Two strictly correlated electrons in a Gaussian dot with a power-law core

In the continuous plane, two electrons have a density ρ that is the sum of a part ∝ (1 + r²/4)⁻⁴, holding 0.8, and a part ∝ exp(−r²/25), holding 1.2. Pairs at distance d repel with w = 1/d − 1/√(d² + 16). V is the least mean repulsion of any plan, a joint distribution of the two positions with density ρ.

Bounds on the repulsion are rounded outwards (lower ones down, upper ones up). Gaps come from the printed numbers.

The distance is at most r₁ + r₂, with equality on opposite sides of the centre. Its mean is therefore at most ∫rρ ≈ 0.8·1.178 + 1.2·4.431 ≈ 6.260, and as w is falling and convex, V ≥ w(∫rρ) ≥ 0.0251. Convexity also makes it best to match small radii with large ones, since swapping partners brings two distances closer together whenever one pair has both larger radii. With N(r) the mean number within r, the optimal plan has N(r₁) = t and N(r₂) = 2 − t, for t uniform in (0, 1). The two radii meet at r = 2.43.

To bound its energy, cut t into K equal slices. Since w is convex, a pair's mean repulsion in a slice is at least w at its mean distance (Jensen), and at most the chord of w there, drawn across all distances that the positions' ranges allow (w at the least, if they are unbounded). For K = 5, with the chords from unrounded radii:
t | inner radius | outer radius | mean distance | repulsion ≥ | ≤
0 to 0.2 | 0 to 0.601 | 6.70 to ∞ | 0.388 + 8.25 | 0.0107 | 0.0212
0.2 to 0.4 | 0.601 to 0.937 | 5.25 to 6.70 | 0.770 + 5.92 | 0.0211 | 0.0229
0.4 to 0.6 | 0.937 to 1.30 | 4.19 to 5.25 | 1.112 + 4.702 | 0.0302 | 0.0322
0.6 to 0.8 | 1.30 to 1.77 | 3.26 to 4.19 | 1.52 + 3.72 | 0.0391 | 0.0419
0.8 to 1 | 1.77 to 2.43 | 2.43 to 3.26 | 2.08 + 2.84 | 0.0455 | 0.0495

Averaging over the slices, with the last upper bound standing for V in gap/V:
K | V ≥ | V ≤ | gap/V | time
1 | 0.0251 | 0.1978 | 583% | <0.01 s
2 | 0.0283 | 0.0553 | 91% | <0.01 s
5 | 0.02932 | 0.03354 | 14% | <0.01 s
20 | 0.02961 | 0.02994 | 1.1% | 0.04 s
100 | 0.0296409 | 0.0296616 | 0.070% | 0.2 s
500 | 0.02964268 | 0.02964447 | 0.0060% | 0.8 s

The dual certificate is the Kantorovich potential u, with u′(r) = w′(r + f), where f is the partner's radius, and u(∞) = 0. Then u(r₁) + u(r₂) − w(d) is greatest on the plan, where it equals 0.1121, so V = ∫ρu − 0.1121. Uncertified values:
r | N(r) | f | w(r + f) | u(r) | u(f)
0.12 | 0.009 | 11.0 | 0.0053 | 0.1120 | 0.0054
0.28 | 0.049 | 8.944 | 0.0089 | 0.1117 | 0.0094
0.51 | 0.150 | 7.21 | 0.0145 | 0.1108 | 0.0158
0.77 | 0.300 | 5.896 | 0.0214 | 0.1091 | 0.0244
1 | 0.437 | 5.03 | 0.0276 | 0.1068 | 0.0329
1.3 | 0.601 | 4.186 | 0.0350 | 0.1027 | 0.0444
1.6 | 0.735 | 3.55 | 0.0408 | 0.0974 | 0.0554
2.1 | 0.908 | 2.80 | 0.0460 | 0.0870 | 0.0711
2.6 | 1.043 | 2.27 | 0.0467 | 0.0756 | 0.0831
3.7 | 1.297 | 1.52 | 0.0395 | 0.0527 | 0.0989
5.3 | 1.608 | 0.923 | 0.0255 | 0.0300 | 0.1076
7.2 | 1.849 | 0.512 | 0.0146 | 0.0159 | 0.1108